Quantum Max Cut on a graph with 7 vertices and 15 edges

On 7 qubits, hᵢⱼ = (1 − SWAPᵢⱼ)/2 projects on a singlet. Bound the top eigenvalue λ of Σ hᵢⱼ over the 15 edges 1–2, 1–3, 1–5, 2–3, 2–4, 2–5, 2–7, 3–4, 3–6, 3–7, 4–5, 4–6, 5–6, 5–7, 6–7.

Bounds are rounded outwards (lower ones down, upper ones up). Percentages come from the printed bounds, and the share of λ that the matching achieves is rounded down.

Any state's score bounds λ from below. A maximum cut, {1,4,6,7} | {2,3,5}, misses 2–3, 2–5, 4–6, 6–7, and scores 11/2 as a product state. Singlets on the matching 2–7, 3–6, 4–5 leave 1/4 on the other edges, and score 3 + 12/4 = 6.

From above, a star of d edges has Σh ≤ (d+1)/2, so the positive parts of 2⟨h⟩ − 1 form a fractional matching. Its dual, yᵢ + yⱼ ≥ 1 with y = 1/2 on every vertex, gives λ ≤ (15 + 3.5)/2 = 9.25.

Squares of Hermitian operators are nonnegative, and expand by h² = h and {hᵢⱼ, hᵢₖ} = (hᵢⱼ + hᵢₖ − hⱼₖ)/2. Images are under the 4 symmetries generated by (4 7) and (3 5).
  (9 − 4h₁₂ − 5(h₁₃ + h₁₅))² = 81 − 36h₁₂ − 42.5(h₁₃ + h₁₅) − 10(h₂₃ + h₂₅) − 12.5h₃₅, weight 3
  (6 − 2(h₁₂ + h₂₃ + h₂₅) − 3(h₂₄ + h₂₇))² = 36 − 10(h₁₂ + h₂₃ + h₂₅) − 13.5(h₂₄ + h₂₇) − 2(h₁₃ + h₁₅ + h₃₅) − 3(h₁₄ + h₁₇ + h₃₄ + h₃₇ + h₄₅ + h₅₇) − 4.5h₄₇, weight 8
  (5 − 2(h₁₃ + h₂₃ + h₃₄ + h₃₆ + h₃₇))² = 25 − 8(h₁₃ + h₂₃ + h₃₄ + h₃₆ + h₃₇) − 2(h₁₂ + h₁₄ + h₁₆ + h₁₇ + h₂₄ + h₂₆ + h₂₇ + h₄₆ + h₄₇ + h₆₇), weight 12, 2 images
  (8 − 4(h₂₄ + h₄₆) − 3(h₃₄ + h₄₅))² = 64 − 28(h₂₄ + h₄₆) − 22.5(h₃₄ + h₄₅) − 6(h₂₃ + h₂₅ + h₃₆ + h₅₆) − 8h₂₆ − 4.5h₃₅, weight 3, 2 images
  (3 − 2(h₃₄ + h₃₆ + h₄₆))² = 9 − 6(h₃₄ + h₃₆ + h₄₆), weight 9, 4 images
The weighted sum is ≥ 0, with constant 3×81 + 8×36 + 2×12×25 + 2×3×64 + 4×9×9 = 1839. Dropping non-edges, each coefficient of −h should reach 240:
  1–2: 3×36 + 8×10 + 2×12×2 = 236, short by 4
  1–3, 1–5: 3×42.5 + 8×2 + 12×8 = 239.5, short by 0.5 each
  2–3, 2–5: 3×10 + 8×10 + 12×8 + 2×3×6 = 242
  2–4, 2–7: 8×13.5 + 2×12×2 + 3×28 = 240
  3–4, 3–7, 4–5, 5–7: 8×3 + 12×8 + 3×22.5 + 9×6 = 241.5
  3–6, 5–6: 12×8 + 2×3×6 + 2×9×6 = 240
  4–6, 6–7: 2×12×2 + 3×28 + 2×9×6 = 240
Since h ≤ 1, λ ≤ (1839 + 5)/240 < 7.6834.

Diagonalization certifies 7.24059 ≤ λ ≤ 7.24060. Measured from the lower end, the stars are 28% off and these squares 6.1%. At level k of a hierarchy, a semidefinite program finds the best sum of squares of degree-k polynomials in Paulis or swaps:
  Pauli level 1 (12 moments): λ ≤ 9.7805, 35% off
  swap level 1 (53 moments): λ ≤ 7.3774, 1.9% off
  Pauli level 2 (53 moments): λ ≤ 7.3564, 1.6% off
  swap level 2 (89 moments, 0.4 s): λ ≤ 7.24060, <0.001% off

Uncertified ⟨h⟩ at swap level 1 (in brackets, the top eigenstate), for one edge of each symmetry class: 0.39 (0.41) on 1–2, 0.69 (0.63) on 1–3, 0.27 (0.26) on 2–3, 0.66 (0.63) on 2–4, 0.45 (0.52) on 3–4, 0.47 (0.57) on 3–6, 0.50 (0.29) on 4–6. The relaxation puts 7.750 on the 21 pairs within {1…7}, where a total spin ≥ 1/2 allows (7 − 1)(7 + 3)/8 = 7.5. That constraint alone gives 7.24060, closing over 99% of the gap.

Total spin 7/2 scores 0. For each lower total spin S, the top eigenvalue, and its bound from swap level 1 with ⟨hS²⟩ = S(S+1)⟨h⟩ imposed:
  S = 5/2, irrep [6,1], dimension 7 − 1 = 6: 3.5; bound 3.501
  S = 3/2, irrep [5,2], dimension 21 − 7 = 14: 6; bound 6.001
  S = 1/2, irrep [4,3], dimension 35 − 21 = 14: x/2 ≈ 7.241, where x³ − 38x² + 478x − 1990 = 0; bound 7.241
Only S = 1/2 has a bound reaching λ.

By the printed squares alone, the matching achieves 6/7.6834 ≥ 78.0% of λ.